An electron in an orthorhombic nanocrystal with 18 facets

In nm, the crystal is cut out by y ≤ 4, x + y ≤ 6, y + z ≤ 7 and x + y + z ≤ 9, with their images under all sign changes. Bound the lowest eigenvalue λ of the continuum −∇² with hard walls, and the confinement energy 38.1λ/m meV for an effective mass of m = 0.067 electron masses.

Bounds are rounded outwards (lower ones down, upper ones up). Gaps, percentages and energies in meV come from the printed bounds.

facet | copies | corners | area | distance from (0, 0, 0) | copies×area/distance
y = 4 | 2 | (−2, 4, −3), (−2, 4, 3), (2, 4, 3), (2, 4, −3) | 24 | 4 | 12
x + y = 6 | 4 | (6, 0, −3), (2, 4, −3), (2, 4, 3), (6, 0, 3) | 24√2 | 3√2 | 32
y + z = 7 | 4 | (−2, 4, 3), (−2, 0, 7), (2, 0, 7), (2, 4, 3) | 16√2 | 7√2/2 | 128/7
x + y + z = 9 | 8 | (6, 0, 3), (2, 4, 3), (2, 0, 7) | 8√3 | 3√3 | 64/3

The volume is 64 + 192 + 448/3 + 192 = 1792/3, and a ball of that volume has a lower level (Faber–Krahn), so λ ≥ 0.3615. A trial state that is constant on scaled copies of the surface gives λ ≤ π²Σ(area/distance)/(3×volume) ≈ π²×83.619/(3×597.33), at most 0.4606.

The section at height z or −z has the area S = 64 for 0 ≤ z ≤ 3 and 154 − 36z + 2z² for 3 ≤ z ≤ 7. By Faber–Krahn in the plane it costs at least V = (2.4048255…)²π/S, so the lowest level of −f″ + Vf is a lower bound. With each slab's least V, integrate −f″ + Vf = 0.361f downwards from f(7) = 0:

down to z | largest S | V ≥ | −f′/f
6.8 | 1.680 | 10.8 | 5.68
6.4 | 5.520 | 3.29 | 2.25
6 | 10.00 | 1.81 | 1.52
5.6 | 15.12 | 1.20 | 1.16
5.2 | 20.88 | 0.870 | 0.937
4.8 | 27.28 | 0.665 | 0.772
4.4 | 34.32 | 0.529 | 0.642
4 | 42.00 | 0.432 | 0.534
3.6 | 50.32 | 0.361 | 0.440
3.2 | 59.28 | 0.306 | 0.355
2.8 | 64.00 | 0.283 | 0.283
2.4 | 64.00 | 0.283 | 0.226
2 | 64.00 | 0.283 | 0.179
1.6 | 64.00 | 0.283 | 0.138
1.2 | 64.00 | 0.283 | 0.101
0.8 | 64.00 | 0.283 | 0.067
0.4 | 64.00 | 0.283 | 0.034
0 | 64.00 | 0.283 | 0.0030

With no node and f still growing at the middle, λ ≥ 0.361. Among states even under x → −x, y → −y and z → −z, Liu's Crouzeix–Raviart bound (8932 faces) puts the first two levels above 0.380 and 0.958. Given the second, Lehmann–Goerisch turns each Ritz upper bound into a lower one, here with polynomials on 58 tetrahedra:

degree | functions | lower | upper | gap/upper | time
2 | 81 | 0.394 | 0.408 | 3.4% | 10 ms
3 | 268 | 0.39955 | 0.40003 | 0.12% | 30 ms
4 | 630 | 0.39972 | 0.39983 | 0.028% | 70 ms
6 | 2111 | 0.399770 | 0.399787 | 0.0043% | 0.4 s

With 0.399770 ≤ λ ≤ 0.399787, the energy is 227.331 to 227.342 meV, of which Faber–Krahn proves 90% and the slices 90%. The lowest level that is odd under x → −x lies in [0.80116, 0.80142], by the same method, so it is 228.24 to 228.41 meV higher. The lowest level that is odd under y → −y lies in [0.95564, 0.95624], by the same method, so it is 316.08 to 316.45 meV higher. The lowest level that is odd under z → −z lies in [0.68208, 0.68233], by the same method, so it is 160.52 to 160.68 meV higher.